Two-electron density-matrix bounds for the pyrylium ion (C₅H₅O⁺), (12e, 12o)

The model geometry is planar C2v, with these bond lengths in Å: C1–C2, C1–C5 1.39; C2–C3, C4–C5 1.38; C3–O, C4–O 1.31; C1–H1 1.08; C2–H2, C5–H5 1.08; C3–H3, C4–H4 1.08. Angles: C5–C1–C2 119°, C3–C2–C1 118°, H2–C2–C1 122°, H3–C3–C2 124°. H is the Coulomb Hamiltonian of 12 electrons in the 12 natural orbitals of a ¹A₁ CASSCF/6-31G solution, with 15 inner orbitals (9 a₁, 6 b₂) kept full. This finite model is defined by its integrals in double precision, and its lower bounds say nothing about the continuum.

Orbitals (C2v labels; main atomic weights):
1 (a₁): σ(C–H); C2/C5 2p 26%, H2/H5 1s 22%, C1 2p 19%
2 (b₂): σ(C2–H2, C5–H5); C2/C5 2p 43%, H2/H5 1s 41%
3 (a₁): σ(C1–H1); H1 1s 26%, C1 2p 23%, H2/H5 1s 18%
4 (b₁): π(C–O); O 2p 47%, C3/C4 2p 32%
5 (b₁): π(C1–C2, C1–C5); C2/C5 2p 37%, C1 2p 34%
6 (a₂): π(C2–C3, C4–C5); C3/C4 2p 54%, C2/C5 2p 46%
7 (a₂): π*(C2–C3, C4–C5); C2/C5 2p 55%, C3/C4 2p 45%
8 (b₁): π*(C–C, C–O); C1 2p 38%, C3/C4 2p 38%
9 (b₁): π*(C–C); C2/C5 2p 42%, C3/C4 2p 29%
10 (a₁): σ*(C–H); H2/H5 1s 32%, H1 1s 28%, C1 2p 10%
11 (b₂): σ*(C2–H2, C5–H5); H2/H5 1s 56%, C2/C5 2p 25%
12 (a₁): σ*(C1–H1); H1 1s 29%, H2/H5 1s 26%, C1 2p 14%

The determinant Φ with occupations |222222000000⟩ lies at −266.7262 hartree. E is H's lowest singlet eigenvalue, in millihartree (mEh) from there, and −E will be called the correlation energy. How closely does each positivity condition bound E, and what does it forbid?

Energy bounds are rounded outwards (lower ones down, upper ones up). The gaps and percentages that follow come from the printed numbers, and are rounded down where marked ≥.

⟨H⟩ is linear in the one- and two-electron density matrices (the moments), so its minimum under conditions that every state obeys is a lower bound, here certified in interval arithmetic. The minimizing moments are called the optimum. With annihilators a, occupations n = a†a and their total N, ⟨B†B⟩ ≥ 0 for any linear combination B of monomials aa (D), a†a† (Q) or a†a (G). For aaa (T1) or a†aa (T2), the three-electron terms cancel in ⟨B†B + BB†⟩ ≥ 0. The moments are spin-invariant, and obey the sum rules ⟨X(N − 12)⟩ = ⟨XS_z⟩ = 0 for X = 1 or a†a. So the 12 electrons form 21 singlet and 45 triplet pairs, as do the 12 holes. The 1,446 distinct moments fill blocks of these sizes.
operators | A₁ | A₂ | B₁ | B₂
D, Q, spin 0 | 26 | 16 | 20 | 16
D, Q, spin 1 | 14 | 16 | 20 | 16
G, spin 0 | 40 | 32 | 40 | 32
G, spin 1 | 40 | 32 | 40 | 32
T1, spin 1/2 | 148 | 138 | 148 | 138
T1, spin 3/2 | 52 | 58 | 52 | 58
T2, spin 1/2 | 448 | 416 | 448 | 416
T2, spin 3/2 | 200 | 196 | 200 | 196

H couples Φ by V = 84 mEh to a function with occupations |222220200000⟩ that lies Δ = 600 above it, so those two alone reach about Δ/2 − √(V² + Δ²/4) = −12. Full CI (57,008 ¹A₁ functions) gives a state Ψ with the leading weights |222222000000⟩ 0.880, |222220200000⟩ 0.018, |222202020000⟩ 0.014, |222211110000⟩ 0.014, |222121101000⟩ 0.0075, |222112011000⟩ 0.0071 and occupations 1.982, 1.981, 1.980, 1.965, 1.926, 1.915, 0.081, 0.078, 0.037, 0.019, 0.018, 0.018. Ψ proves E ≤ −132.146 and is numerically exact, so a lower bound's gap to that is its own slack. Among cheaper upper bounds, CISD (193 functions) gives −120.7, CISDT (1,523 functions) gives −122.0 and CISDTQ (7,174 functions) gives −131.69.

In the ladder, Pauli caps each spin orbital at one electron. An eigenvalue is the least value of a condition's mean square over B with coefficients of norm 1, and the last column has those below −10⁻⁵ of the next two conditions, at each optimum.
conditions | E ≥ | gap | gap over −E | seconds | eigenvalues
D | −9362 | 9229.854 | 6985% | 0.8 | Q −5.0, G −30
D+Pauli | −7148 | 7015.854 | 5309% | 1.0 | Q −1.0, G −10
DQ | −3023 | 2890.854 | 2188% | 0.9 | G −5.0, T1 −0.50
DG | −173.4 | 41.254 | 31% | 1.2 | Q −0.046, T1 −0.048
DQG | −160.2 | 28.054 | 21% | 1.2 | T1 −0.021, T2 −0.029
DQG+T1 | −140.06 | 7.914 | 6.0% | 3.8 | T2 −0.0048
DQG+T2 | −133.148 | 1.002 | 0.76% | 37 | T1 −0.00030
DQG+T1+T2 | −133.110 | 0.964 | 0.73% | 43 | –

D alone lets orbital 2 [σ(C2–H2, C5–H5)] hold 5.84 electrons, and Pauli closes 24% of the D gap.

The D+Pauli optimum violates Q, for example on orbital 1 [σ(C–H)]. For B = a†₁↑a†₁↓, B†B = (1−n₁↑)(1−n₁↓) = 1 − n₁↑ − n₁↓ + n₁↑n₁↓ has the mean 0.002 in Ψ, but −0.984 in that optimum. In all, Q closes 59% of the D+Pauli gap. Imposing this inequality alone gives E ≥ −7113, or 0.8% of the gain from Q.

The DQ optimum violates G, for example on orbitals 3 [σ(C1–H1)] and 4 [π(C–O)]. For B = a†₃↑a₄↓, B†B = (1−n₃↑)n₄↓ = n₄↓ − n₃↑n₄↓ has the mean 0.010 in Ψ, but −1.039 in that optimum. In all, G closes 99.0% of the DQ gap. Imposing this inequality alone gains next to nothing. All of G on these 2 orbitals gains next to nothing.

The DG optimum violates Q, for example on orbitals 5 [π(C1–C2, C1–C5)], 6 [π(C2–C3, C4–C5)] and 8 [π*(C–C, C–O)]. Take B₁ = a†₈↑a†₈↓, B₂ = a†₆↑a†₆↓ and B₃ = a†₅↑a†₅↓.
rounded mean of | Ψ | DG
B₁†B₁ = (1−n₈↑)(1−n₈↓) = 1 − n₈↑ − n₈↓ + n₈↑n₈↓ | 0.946 | 0.927
B₂†B₂ = (1−n₆↑)(1−n₆↓) = 1 − n₆↑ − n₆↓ + n₆↑n₆↓ | 0.025 | 0.030
B₃†B₃ = (1−n₅↑)(1−n₅↓) = 1 − n₅↑ − n₅↓ + n₅↑n₅↓ | 0.020 | 0.024
B₁†B₂ = a₈↓a₈↑a†₆↑a†₆↓ = a†₆↑a†₆↓a₈↓a₈↑ | −0.056 | −0.112
B₁†B₃ = a₈↓a₈↑a†₅↑a†₅↓ = a†₅↑a†₅↓a₈↓a₈↑ | −0.120 | −0.160
B₂†B₃ = a₆↓a₆↑a†₅↑a†₅↓ = a†₅↑a†₅↓a₆↓a₆↑ | 0.012 | 0.003
For B = B₁ + 2B₂ + 3B₃, the last column gives ⟨B†B⟩ = 0.927 + 4×0.030 + 9×0.024 − 4×0.112 − 6×0.160 + 12×0.003 = −0.109, against 0.426 in Ψ. In all, Q closes 32% of the DG gap. Imposing this 3×3 block alone gains next to nothing. All of Q on these 3 orbitals gains next to nothing.

The DQG optimum violates T1, for example on orbitals 4 [π(C–O)], 5 [π(C1–C2, C1–C5)], 6 [π(C2–C3, C4–C5)] and 8 [π*(C–C, C–O)]. Take B₁ = a₅↑a₄↓a₄↑, B₂ = a₆↓a₆↑a₅↑ and B₃ = a₈↓a₈↑a₅↑ (braces are anticommutators).
rounded mean of | Ψ | DQG
{B₁†, B₁} = n₄↑n₄↓n₅↑ + (1−n₄↑)(1−n₄↓)(1−n₅↑) = 1 − n₄↑ − n₄↓ − n₅↑ + n₄↑n₄↓ + n₄↑n₅↑ + n₄↓n₅↑ | 0.941 | 0.947
{B₂†, B₂} = n₅↑n₆↑n₆↓ + (1−n₅↑)(1−n₆↑)(1−n₆↓) | 0.916 | 0.911
{B₃†, B₃} = n₅↑n₈↑n₈↓ + (1−n₅↑)(1−n₈↑)(1−n₈↓) | 0.014 | 0.004
{B₁†, B₂} = [n₅↑ + (1−n₅↑)]a†₄↑a†₄↓a₆↓a₆↑ = a†₄↑a†₄↓a₆↓a₆↑ | 0.009 | 0.013
{B₁†, B₃} = [n₅↑ + (1−n₅↑)]a†₄↑a†₄↓a₈↓a₈↑ = a†₄↑a†₄↓a₈↓a₈↑ | −0.053 | −0.070
{B₂†, B₃} = [n₅↑ + (1−n₅↑)]a†₆↑a†₆↓a₈↓a₈↑ = a†₆↑a†₆↓a₈↓a₈↑ | −0.056 | −0.073
For B = B₁ + B₂ + 9B₃, the last column gives ⟨B†B + BB†⟩ = 0.947 + 0.911 + 81×0.004 + 2×0.013 − 18×0.070 − 18×0.073 = −0.366, against 1.047 in Ψ. In all, T1 closes 72% of the DQG gap. Imposing this 3×3 block alone gives E ≥ −159.9, or 1.5% of the gain from T1. All of T1 on these 4 orbitals gives E ≥ −159.8, or 2.0% of that gain.

The DQG optimum violates T2, for example on orbitals 4 [π(C–O)], 5 [π(C1–C2, C1–C5)] and 7 [π*(C2–C3, C4–C5)]. Take B₁ = a†₄↓a₇↑a₄↑ and B₂ = a†₅↓a₇↑a₄↑.
rounded mean of | Ψ | DQG
{B₁†, B₁} = n₄↑(1−n₄↓)n₇↑ + (1−n₄↑)n₄↓(1−n₇↑) = n₄↓ − n₄↑n₄↓ + n₄↑n₇↑ − n₄↓n₇↑ | 0.009 | 0.006
{B₂†, B₂} = n₄↑(1−n₅↓)n₇↑ + (1−n₄↑)n₅↓(1−n₇↑) | 0.011 | −0.001
{B₁†, B₂} = −[n₄↑n₇↑ − (1−n₄↑)(1−n₇↑)]a†₅↓a₄↓ = (1 − n₄↑ − n₇↑)a†₅↓a₄↓ | −0.005 | −0.009
The last column's −0.001 for B₂ is already impossible, and the cross term makes it worse. For B = B₁ + B₂, ⟨B†B + BB†⟩ = 0.006 − 0.001 − 2×0.009 = −0.013, against 0.010 in Ψ. In all, T2 closes 96% of the DQG gap. Imposing this 2×2 block alone gives E ≥ −160.0, or 0.7% of the gain from T2. All of T2 on these 3 orbitals gives E ≥ −159.8, or 1.5% of that gain.

T2 closes 88% of the DQG+T1 gap. Its eigenvalue −0.0048 at that optimum belongs to B = 0.26 a†₁₀↓a₁₁↓a₂↑ + 0.24 a†₁₀↑a₁₁↑a₂↑ + 0.22 a†₁₁↓a₁₀↓a₂↑ + 0.21 a†₁₁↑a₁₀↑a₂↑ + 0.17 a†₂↓a₃↓a₂↑ + …

The optima's moments, here and above, are uncertified. In this selection, n with no arrow counts both spins, and S is an orbital's spin.
rounded mean of | Ψ | DQG+T1+T2 | DQG+T1 | DQG | DQ
n₁ | 1.982 | 1.982 | 1.981 | 1.979 | 1.000
n₂ | 1.981 | 1.981 | 1.977 | 1.978 | 1.000
n₃ | 1.980 | 1.979 | 1.975 | 1.976 | 1.000
n₄ | 1.965 | 1.964 | 1.963 | 1.951 | 1.000
n₅ | 1.926 | 1.924 | 1.922 | 1.909 | 1.000
n₆ | 1.915 | 1.912 | 1.907 | 1.890 | 1.000
n₇ | 0.081 | 0.084 | 0.090 | 0.099 | 1.000
n₈ | 0.078 | 0.081 | 0.090 | 0.103 | 1.000
n₉ | 0.037 | 0.038 | 0.037 | 0.050 | 1.000
n₁₀ | 0.019 | 0.019 | 0.021 | 0.021 | 1.000
n₁₁ | 0.018 | 0.019 | 0.019 | 0.022 | 1.000
n₁₂ | 0.018 | 0.018 | 0.018 | 0.022 | 1.000
a†₇↑a†₇↓a₆↓a₆↑ | −0.136 | −0.136 | −0.139 | −0.143 | 0.003
a†₈↑a†₈↓a₅↓a₅↑ | −0.120 | −0.121 | −0.123 | −0.140 | −0.017
a†₈↑a†₈↓a₆↓a₆↑ | −0.056 | −0.056 | −0.061 | −0.074 | 0.006
S₆·S₈ | −0.012 | −0.012 | −0.013 | −0.018 | −0.393
S₇·S₉ | −0.010 | −0.010 | −0.010 | −0.010 | −0.124

So −133.110 ≤ E ≤ −132.146. CISD provably holds at least 120.7/160.2 ≥ 75.3% of the correlation energy by DQG, and 120.7/133.110 ≥ 90.6% by DQG+T1+T2.